BC₄²⁸⁺ as a regular pentagon: a two-sided bound from Temple's inequality, with the next level bounded by Sturmians

An electron moves around these fixed nuclei, with positions (x, y, z) in bohr:
  1: charge 5 at (0.167, 0, 0)
  2: charge 6 at (0.061, 0.146, 0)
  3: charge 6 at (−0.11, 0.09, 0)
  4: charge 6 at (−0.11, −0.09, 0)
  5: charge 6 at (0.061, −0.146, 0)
E is the ground-state energy. In atomic units, without the constant repulsion between the nuclei, H = −∇²/2 + V, where V is the sum over the nuclei of −(charge)/(distance from the nucleus). Write Δ for ∇².
A variational calculation with many Gaussians gives E ≈ −132.74 (computed). It guides the search, but the proof does not rely on it. The task is to bound E from both sides, without a basis set. Proved bounds are rounded outwards at each step, and the window comes from the printed bounds.

Let E₁ be the next level among states that are even in y and z, as the lowest one is. On these states (H − E)(H − E₁) ≥ 0, as no level lies between. For a trial state with mean ⟨H⟩ < E₁ and variance σ² = ⟨H²⟩ − ⟨H⟩², that gives
  ⟨H⟩ − σ²/(E₁ − ⟨H⟩) ≤ E ≤ ⟨H⟩ (Temple's inequality).
E₁ may be replaced by a proved lower bound that is still above ⟨H⟩, but not by a variational estimate, which is too high. So first bound E₁ from below.

Let T = (k² − ∇²)/2. By the Birman–Schwinger principle, H has as many levels below −k²/2 as −kT⁻¹V has eigenvalues above k. For one nucleus of charge Z, that operator's eigenvalues are Z/n, and its eigenfunctions are the Sturmians of shell n, which are hydrogen-like orbitals that all have the exponent k. Keep the shells n ≤ N on each nucleus, and raise its other eigenvalues to Z/(N + 1). In the inner product ⟨f|T|g⟩, that gives
  −kT⁻¹V ≤ C + F,
where the number C is the sum of Z/(N + 1) over the nuclei, and F is the sum of Z(1/n − 1/(N + 1)) times the projection on each shell that is kept. F has finite rank, so its eigenvalues are those of a small matrix of the Sturmians' overlaps. These are polynomials times exponentials, such as (1 + kR) exp(−kR) for two 1s Sturmians a distance R apart. If C plus F's second largest eigenvalue on these states is at most k, then E₁ ≥ −k²/2. Each step tries one more shell on each group of nuclei, up to N = 3, and keeps the best if it gains enough. Here are the smallest such k, rounded up, as shells are added, where N is listed for the groups of nuclei {1}, {2, 5} and {3, 4}:
  N | size of the matrix | C | k | F's two largest eigenvalues | −k²/2, rounded down
  1, 1, 1 | 3 | 14.500 | 17.5 | 4.177, 2.954 | −154
  2, 1, 1 | 5 | 13.667 | 17 | 4.651, 3.301 | −145
  1, 2, 1 | 6 | 12.500 | 16 | 5.563, 3.493 | −128 (kept)
  1, 1, 2 | 6 | 12.500 | 16.2 | 5.739, 3.595 | −132
  2, 2, 1 | 8 | 11.667 | 15.5 | 6.255, 3.801 | −121
  1, 3, 1 | 12 | 11.500 | 15.7 | 6.470, 4.142 | −124
  1, 2, 2 | 9 | 10.500 | 14.8 | 7.325, 4.297 | −110 (kept)
  2, 2, 2 | 11 | 9.667 | 14.3 | 8.069, 4.620 | −103 (kept)
  1, 3, 2 | 15 | 9.500 | 14.5 | 8.338, 4.980 | −106
  1, 2, 3 | 15 | 9.500 | 14.6 | 8.331, 5.025 | −107
  3, 2, 2 | 15 | 9.250 | 14.2 | 8.492, 4.883 | −101
  2, 3, 2 | 17 | 8.667 | 14.1 | 9.078, 5.341 | −100 (kept)
  2, 2, 3 | 17 | 8.667 | 14.1 | 9.097, 5.364 | −100
  3, 3, 2 | 21 | 8.250 | 13.9 | 9.572, 5.645 | −97
  2, 3, 3 | 23 | 7.667 | 13.8 | 10.184, 6.120 | −96 (kept)
One more step, not shown, raises the bound by less than 5% of its distance from the computed E, so it is not kept. At k = 13.8, the condition was verified in interval arithmetic, which proves E₁ ≥ −96.

Terms that are alike share a coefficient, and are written as sums:
  Σ is over all the nuclei
  Σ_A is over nucleus 1
  Σ_B is over nuclei 2 and 5
  Σ_C is over nuclei 3 and 4
  Σ_K is over the pairs (1, 2) and (1, 5), 0.18 apart
  Σ_L is over the pairs (2, 3) and (5, 4), 0.18 apart
  Σ_M is over the pair (3, 4), 0.18 apart
Inside a sum, a is the electron's distance from the first nucleus and b from the second. So |∇a| = 1 and Δa = 2/a, and c = ∇a·∇b is the cosine of the angle between the directions to the two nuclei. Also r² = x² + y² + z².

Now take ψ = P, with P a combination of Slater-like functions, so that Hψ = VP − ΔP/2. The variance is the mean square of Hψ/ψ − ⟨H⟩, the deviation of the local energy. The tables of regions show where that is large, but do not steer the search. Each round scans a fixed list of functions, with exponents and constants sized from the variational calculation, skipping any that are nearly combinations of those in use. Of the candidates that do not raise ⟨H⟩ too far, it keeps the one that gives the least σ². The others shown are sampled afterwards, favouring a low σ² or ⟨H⟩ but leaving out near-ties with the one kept. These rounds are only computed, and the last state is then treated rigorously.

Using the computed E, draw an exponent at random near 0.9√(−2E), and round it. Start with equal orbitals on all the nuclei, P = Σ(exp(−14a)).
Then ⟨H⟩ ≈ −125.5 and σ² ≈ 4500. Temple's correction is about 4500/30 ≈ 150.

Round 1. The variance comes from these regions:
  region | probability | share of σ² | mean deviation there
  within 0.05 of nucleus 1 | 3% | 23% | 130
  within 0.05 of nucleus 2 or 5 | 5% | 31% | 100
  within 0.05 of nucleus 3 or 4 | 5% | 31% | 100
  in between | 86% | 15% | −16
  over 0.3 from every nucleus | 1% | under 0.5% | −2
Some of the candidates have these Laplacians:
  f = exp(−14√(0.05 + r²)), Δf = (196r²/(0.05 + r²) + 14r²/((0.05 + r²)√(0.05 + r²)) − 42/√(0.05 + r²)) exp(−14√(0.05 + r²)).
  f = Σ_K((a + b) exp(−7a − 7b)), Δf = Σ_K((2/a + 2/b − 56 − 14a/b − 14b/a + 98a + 98b − 28c + 98ac + 98bc) exp(−7a − 7b)).
  f = Σ_M((a² − b²) exp(−20a) + (b² − a²) exp(−20b)), Δf = Σ_M((−120a + 40b²/a + 400a² − 400b² + 80bc) exp(−20a) + (40a²/b − 120b − 400a² + 80ac + 400b²) exp(−20b)).
  f = Σ_L(exp(−7a − 7b)), Δf = Σ_L((−14/a − 14/b + 98 + 98c) exp(−7a − 7b)).
  f = Σ_L(exp(−14a)/(0.5 + b)), Δf = Σ_L((−28/(a(0.5 + b)) + 196/(0.5 + b) − 2/(b(0.5 + b)²) + 28c/(0.5 + b)² + 2/(0.5 + b)³) exp(−14a)).
  f = Σ_K(exp(−14a − 7b)), Δf = Σ_K((−28/a − 14/b + 245 + 196c) exp(−14a − 7b)).
With the coefficients that minimize σ² for each of the 90 candidates, the results include:
  function | its coefficient | ⟨H⟩ | σ²
  exp(−14√(0.05 + r²)) | 39 | −131.90 | 164
  Σ_K((a + b) exp(−7a − 7b)) | 19 | −124.11 | 554
  Σ_M((a² − b²) exp(−20a) + (b² − a²) exp(−20b)) | 11 | −126.40 | 3590
  Σ_L(exp(−7a − 7b)) | 19 | −127.69 | 819
  Σ_L(exp(−14a)/(0.5 + b)) | no gain (meaning under about 1%)
  Σ_K(exp(−14a − 7b)) | −0.61 | −125.67 | 4320
Keep exp(−14√(0.05 + r²)). Rounded, P = Σ(exp(−14a)) + 40 exp(−14√(0.05 + r²)).
Then ⟨H⟩ ≈ −131.9 and σ² ≈ 160. Temple's correction is about 160/36 ≈ 4.4.

Round 2. The variance comes from these regions:
  region | probability | share of σ² | mean deviation there
  within 0.05 of nucleus 1 | 1% | 14% | 14
  within 0.05 of nucleus 2 or 5 | 3% | 9% | −14
  within 0.05 of nucleus 3 or 4 | 3% | 9% | −18
  in between | 92% | 66% | 1
  over 0.3 from every nucleus | 1% | 2% | 17
Some of the candidates have these Laplacians:
  f = Σ_A(a² exp(−14a)), Δf = Σ_A((6 − 84a + 196a²) exp(−14a)).
  f = y² exp(−14√(0.05 + r²))/(0.05 + r²), Δf = (2/(0.05 + r²) − 98y²/((0.05 + r²)√(0.05 + r²)) − 14y²/(0.05 + r²)² + 196r²y²/(0.05 + r²)² + 70r²y²/((0.05 + r²)²√(0.05 + r²)) + 8r²y²/(0.05 + r²)³) exp(−14√(0.05 + r²)).
  f = Σ_L(exp(−14b)/(0.5 + a)), Δf = Σ_L((−28/(b(0.5 + a)) + 196/(0.5 + a) − 2/(a(0.5 + a)²) + 28c/(0.5 + a)² + 2/(0.5 + a)³) exp(−14b)).
  f = Σ_L(exp(−10a − 10b)), Δf = Σ_L((−20/a − 20/b + 200 + 200c) exp(−10a − 10b)).
With the coefficients that minimize σ² for each of the 89 candidates, the results include:
  function | its coefficient | ⟨H⟩ | σ²
  Σ_A(a² exp(−14a)) | no gain
  Σ_L(exp(−7a − 7b)) | 2.4 | −132.11 | 104
  y² exp(−14√(0.05 + r²))/(0.05 + r²) | 16 | −131.86 | 151
  Σ_L(exp(−14b)/(0.5 + a)) | 0.18 | −131.94 | 153
  Σ_L(exp(−10a − 10b)) | 2.5 | −132.18 | 112
Keep Σ_L(exp(−7a − 7b)). Rounded, P = Σ(exp(−14a)) + 40 exp(−14√(0.05 + r²)) + 2 Σ_L(exp(−7a − 7b)).
Then ⟨H⟩ ≈ −132.1 and σ² ≈ 100. Temple's correction is about 100/36 ≈ 2.8.

Round 3. The variance comes from these regions:
  region | probability | share of σ² | mean deviation there
  within 0.05 of nucleus 1 | 1% | 9% | −1
  within 0.05 of nucleus 2 or 5 | 3% | 8% | −3
  within 0.05 of nucleus 3 or 4 | 4% | 8% | −11
  in between | 91% | 72% | within ±0.5
  over 0.3 from every nucleus | 1% | 3% | 16
Some of the candidates have these Laplacians:
  f = Σ_M(exp(−10a − 10b)), Δf = Σ_M((−20/a − 20/b + 200 + 200c) exp(−10a − 10b)).
  f = Σ_K(a exp(−14b)), Δf = Σ_K((2/a − 28a/b + 196a − 28c) exp(−14b)).
  f = x exp(−14√(0.02 + r²))/(0.02 + r²), Δf = (−70x/((0.02 + r²)√(0.02 + r²)) − 10x/(0.02 + r²)² + 196r²x/(0.02 + r²)² + 70r²x/((0.02 + r²)²√(0.02 + r²)) + 8r²x/(0.02 + r²)³) exp(−14√(0.02 + r²)).
  f = Σ_A(a² exp(−40a)), Δf = Σ_A((6 − 240a + 1600a²) exp(−40a)).
  f = x² exp(−14√(0.02 + r²))/(0.02 + r²), Δf = (2/(0.02 + r²) − 98x²/((0.02 + r²)√(0.02 + r²)) − 14x²/(0.02 + r²)² + 196r²x²/(0.02 + r²)² + 70r²x²/((0.02 + r²)²√(0.02 + r²)) + 8r²x²/(0.02 + r²)³) exp(−14√(0.02 + r²)).
  f = z² exp(−20√(0.02 + r²)), Δf = (2 + 400r²z²/(0.02 + r²) + 20r²z²/((0.02 + r²)√(0.02 + r²)) − 140z²/√(0.02 + r²)) exp(−20√(0.02 + r²)).
With the coefficients that minimize σ² for each of the 88 candidates, the results include:
  function | its coefficient | ⟨H⟩ | σ²
  Σ_M((a² − b²) exp(−20a) + (b² − a²) exp(−20b)) | 1.8 | −132.13 | 103
  Σ_M(exp(−10a − 10b)) | 3.2 | −132.17 | 72.2
  Σ_K(a exp(−14b)) | −1.4 | −132.22 | 92.0
  x exp(−14√(0.02 + r²))/(0.02 + r²) | no gain
  Σ_A(a² exp(−40a)) | 170 | −132.18 | 95.0
  x² exp(−14√(0.02 + r²))/(0.02 + r²) | 8.3 | −132.27 | 66.7
  z² exp(−20√(0.02 + r²)) | −560 | −132.40 | 70.1
Keep x² exp(−14√(0.02 + r²))/(0.02 + r²). Rounded, P = Σ(exp(−14a)) + 40 exp(−14√(0.05 + r²)) + 3 Σ_L(exp(−7a − 7b)) + 8x² exp(−14√(0.02 + r²))/(0.02 + r²).
Then ⟨H⟩ ≈ −132.3 and σ² ≈ 67. Temple's correction is about 67/36 ≈ 1.9.

Round 4. The variance comes from these regions:
  region | probability | share of σ² | mean deviation there
  within 0.05 of nucleus 1 | 1% | 4% | −5
  within 0.05 of nucleus 2 or 5 | 3% | 11% | −3
  within 0.05 of nucleus 3 or 4 | 4% | 8% | −8
  in between | 91% | 74% | within ±0.5
  over 0.3 from every nucleus | 1% | 3% | 15
Some of the candidates have these Laplacians:
  f = r² exp(−14√(0.05 + r²)), Δf = (6 + 196r⁴/(0.05 + r²) + 14r⁴/((0.05 + r²)√(0.05 + r²)) − 98r²/√(0.05 + r²)) exp(−14√(0.05 + r²)).
  f = Σ_A(exp(−20a)), Δf = Σ_A((400 − 40/a) exp(−20a)).
  f = Σ_L(ab exp(−7a − 7b)), Δf = Σ_L((2a/b + 2b/a − 14a(2 + c) − 14b(2 + c) + 2c + 98ab(1 + c)) exp(−7a − 7b)).
  f = Σ_L((a − b) exp(−14a)), Δf = Σ_L((2/a − 2/b − 56 + 28b/a + 196a − 196b + 28c) exp(−14a)).
With the coefficients that minimize σ² for each of the 87 candidates, the results include:
  function | its coefficient | ⟨H⟩ | σ²
  r² exp(−14√(0.05 + r²)) | −160 | −132.60 | 41.1
  Σ_A(exp(−20a)) | −0.069 | −132.27 | 66.0
  x exp(−14√(0.02 + r²))/(0.02 + r²) | no gain
  Σ_L(ab exp(−7a − 7b)) | −42 | −132.59 | 43.6
  Σ_L((a − b) exp(−14a)) | 0.35 | −132.27 | 65.7
Keep r² exp(−14√(0.05 + r²)). Rounded, P = Σ(exp(−14a)) + 44 exp(−14√(0.05 + r²)) + 3 Σ_L(exp(−7a − 7b)) + 9x² exp(−14√(0.02 + r²))/(0.02 + r²) − 160r² exp(−14√(0.05 + r²)).
Then ⟨H⟩ ≈ −132.6 and σ² ≈ 41. Temple's correction is about 41/37 ≈ 1.1.

Round 5. The variance comes from these regions:
  region | probability | share of σ² | mean deviation there
  within 0.05 of nucleus 1 | 1% | 6% | −4
  within 0.05 of nucleus 2 or 5 | 3% | 17% | −2
  within 0.05 of nucleus 3 or 4 | 4% | 13% | −8
  in between | 92% | 62% | within ±0.5
  over 0.3 from every nucleus | under 0.5% | 2% | −11
Some of the candidates have these Laplacians:
  f = Σ_C(exp(−14a)), Δf = Σ_C((196 − 28/a) exp(−14a)).
  f = Σ_B(exp(−14a)/(0.2 + a)), Δf = Σ_B((−28/(a(0.2 + a)) + 196/(0.2 + a) − 2/(a(0.2 + a)²) + 28/(0.2 + a)² + 2/(0.2 + a)³) exp(−14a)).
  f = Σ_K((b² − a²) exp(−20b)), Δf = Σ_K((40a²/b − 120b − 400a² + 80ac + 400b²) exp(−20b)).
  f = Σ_B(a exp(−20a)), Δf = Σ_B((2/a − 80 + 400a) exp(−20a)).
With the coefficients that minimize σ² for each of the 86 candidates, the results include:
  function | its coefficient | ⟨H⟩ | σ²
  Σ_C(exp(−14a)) | 0.16 | −132.57 | 38.6
  Σ_B(exp(−14a)/(0.2 + a)) | −0.020 | −132.60 | 38.7
  Σ_K((b² − a²) exp(−20b)) | 4.9 | −132.61 | 32.1
  Σ_B(a exp(−20a)) | 2.7 | −132.63 | 33.7
Keep Σ_K((b² − a²) exp(−20b)). Rounded, P = Σ(exp(−14a)) + 40 exp(−14√(0.05 + r²)) + 3 Σ_L(exp(−7a − 7b)) + 9x² exp(−14√(0.02 + r²))/(0.02 + r²) − 150r² exp(−14√(0.05 + r²)) + 5 Σ_K((b² − a²) exp(−20b)).
Then ⟨H⟩ ≈ −132.61 and σ² ≈ 32. Temple's correction is about 32/37 ≈ 0.86.
One more round still finds a gain, but only five rounds were planned, so stop here.

For the last state kept, integration with interval arithmetic on boxes, with separate bounds at the nuclei and far away, gives −132.654 ≤ ⟨H⟩ ≤ −132.566 and σ² ≤ 32.8. Temple's correction is at most 32.8/36.5 ≤ 0.899, which proves −133.553 ≤ E ≤ −132.566, a window of 0.99.